A particle in a polyomino of 16 squares with one partition

· A B C D ·
· E F G H ·
I J K L M N
· · O P · ·

A to P are unit squares. A wall of zero thickness stands between C and G. Bound the lowest eigenvalue λ of the continuum −∇² in the lettered region, with ψ = 0 on its walls. How much does λ rise when one square is removed?

Bounds, including those on each rise, are rounded outwards (lower ones down, upper ones up). Gaps and rises come from the printed bounds.

Enlarging the region lowers λ, so the enclosing 6×4 box gives λ ≥ π²(1/36 + 1/16) ≥ 0.8910. Rounding it into a disc of the same area 16 also lowers it (Faber–Krahn), so λ ≥ 2.4048²π/16 ≥ 1.135. Along a wall-to-wall chord of length ℓ, the kinetic energy is at least π²/ℓ² per unit probability. Summed over the axis-parallel chords through a point, 1/ℓ² is 1/36 + 1/16 = 13/144 in K; 1/16 + 1/16 = 1/8 in B and F; 1/36 + 1/9 = 5/36 in J, L and M; 1/16 + 1/9 = 25/144 in A, D, E, G and H; 1/16 + 1/4 = 5/16 in O; 1/9 + 1/4 = 13/36 in P; and no less in C, I and N. So λ ≥ 13π²/144 ≥ 0.8910.

The inscribed 4×2 rectangle EFGHJKLM gives λ ≤ 5π²/16 ≤ 3.085. A better trial state mixes the normalized ground states of four rectangles, each extended by zero: u₁ on EFGHJKLM (4×2, level 3.085), u₂ on ABEFJK (2×3, level 3.565), u₃ on FGKLOP (2×3, level 3.565) and u₄ on IJKLMN (6×1, level 10.15). Where they overlap, (∫uᵢuⱼ, ∫∇uᵢ·∇uⱼ) is (0.486, 0.834) for u₁u₂; (0.687, 1.18) for u₁u₃; (0.561, 1.54) for u₁u₄; (0.193, −0.458) for u₂u₃; (0.222, 0.305) for u₂u₄; (0.512, 0.704) for u₃u₄. These are rounded to the safe side, and ψ = 9u₁ + 9u₂ + 10u₃ + u₄ has ∫ψ² ≥ 524.466 and ∫|∇ψ|² ≤ 1217.658, so λ ≤ 2.322.

Hersch's method gives each shared edge its own number p, and adds p∫ψ² over that edge to the energy on one side and −p∫ψ² on the other, which changes nothing in total. Each square then separates into intervals with these Robin coefficients at their ends (∞ at walls), and λ is at least the lowest square's level. The table gives each interval's two coefficients and its ground state, with rounded constants and coordinates measured within the square, and adds up the exact levels, each rounded down.

square | x ends: ground state | y ends: ground state | level ≥
A | (∞, −0.56): sin(1.10x) | (−0.8, ∞): sin(0.759(1−y)) | 1.209 + 0.576 = 1.785
B | (0.56, 2.73): sin(1.45(1−x) + 0.49) | (−1.1, ∞): sinh(0.553(1−y)) | 2.104 − 0.307 = 1.797
C | (−2.73, −1.98): cosh(2.84(1−x) − 0.86) | (∞, ∞): sin(πy) | −8.051 + 9.869 = 1.818
D | (1.98, ∞): sin(2.28(1−x)) | (−1.94, ∞): sinh(1.85(1−y)) | 5.220 − 3.407 = 1.813
E | (∞, −0.56): sin(1.10x) | (−0.04, 0.8): cos(0.759y + 0.053) | 1.209 + 0.576 = 1.785
F | (0.56, 0.57): cos(1.02x − 0.50) | (−0.03, 1.1): cos(0.868y + 0.035) | 1.031 + 0.753 = 1.784
G | (−0.57, 0.49): cosh(0.607(1−x) + 1.1) | (−0.15, ∞): sin(1.47(1−y)) | −0.369 + 2.158 = 1.789
H | (−0.49, ∞): sin(1.18(1−x)) | (−0.45, 1.94): sin(0.639(1−y) + 0.32) | 1.382 + 0.408 = 1.790
I | (∞, −2.86): sinh(2.84x) | (∞, ∞): sin(πy) | −8.069 + 9.869 = 1.800
J | (2.86, −1.05): sinh(0.870x + 0.31) | (∞, 0.04): sin(1.60y) | −0.758 + 2.546 = 1.788
K | (1.05, 0.09): cos(0.938x − 0.84) | (1.25, 0.03): cos(0.952y − 0.92) | 0.879 + 0.905 = 1.784
L | (−0.09, 1.31): cos(0.878x + 0.10) | (1.18, 0.15): cos(1.01y − 0.86) | 0.771 + 1.020 = 1.791
M | (−1.31, 2.86): sinh(1.22(1−x) + 0.46) | (∞, 0.45): sin(1.81y) | −1.493 + 3.290 = 1.797
N | (−2.86, ∞): sinh(2.84(1−x)) | (∞, ∞): sin(πy) | −8.069 + 9.869 = 1.800
O | (∞, 0.06): sin(1.61x) | (∞, −1.25): sinh(0.888y) | 2.585 − 0.789 = 1.796
P | (−0.06, ∞): sin(1.53(1−x)) | (∞, −1.18): sinh(0.748y) | 2.345 − 0.560 = 1.785

Hence λ ≥ 1.784, set by F and K. Subdividing tightens this. Each row below uses the optimal p on its grid for the lower bound, and Rayleigh–Ritz with piecewise biquadratic functions for the upper one. Graded parts grow as 1:3:5:… from both ends.

parts per side | numbers p | functions | lower | upper | gap/upper | time
1 | 21 | 42 | 1.788 | 2.025 | 12% | 5 ms
2 equal | 106 | 212 | 1.859 | 1.995 | 6.8% | 20 ms
4 equal | 468 | 936 | 1.912 | 1.981 | 3.5% | 40 ms
8 equal | 1960 | 3920 | 1.941 | 1.975 | 1.7% | 0.1 s
8 graded | 1960 | 3920 | 1.954 | 1.971 | 0.86% | 0.2 s
16 graded | 8016 | 16032 | 1.9650 | 1.9699 | 0.25% | 0.8 s

The certificate's 1.784 closes 78% of the gap between Faber–Krahn's 1.135 and the upper bound 1.9699.

Removing a square can only raise λ. The same method encloses the new level, here for seven of the squares, favouring the well-occupied ones, beside the (uncertified) probability that each held before. Rises are measured from [1.9650, 1.9699].

removed | probability | lower | upper | rise
B | 2.7% | 2.222 | 2.229 | 12% to 14%
F | 21% | 3.480 | 3.498 | 76% to 79%
G | 11% | 3.044 | 3.055 | 54% to 56%
J, which cuts off I | 4.4% | 2.462 | 2.474 | 24% to 26%
K | 23% | 3.949 | 3.971 | 100% to 103%
L | 19% | 3.041 | 3.053 | 54% to 56%
M, which cuts off N | 2.5% | 2.208 | 2.217 | 12% to 13%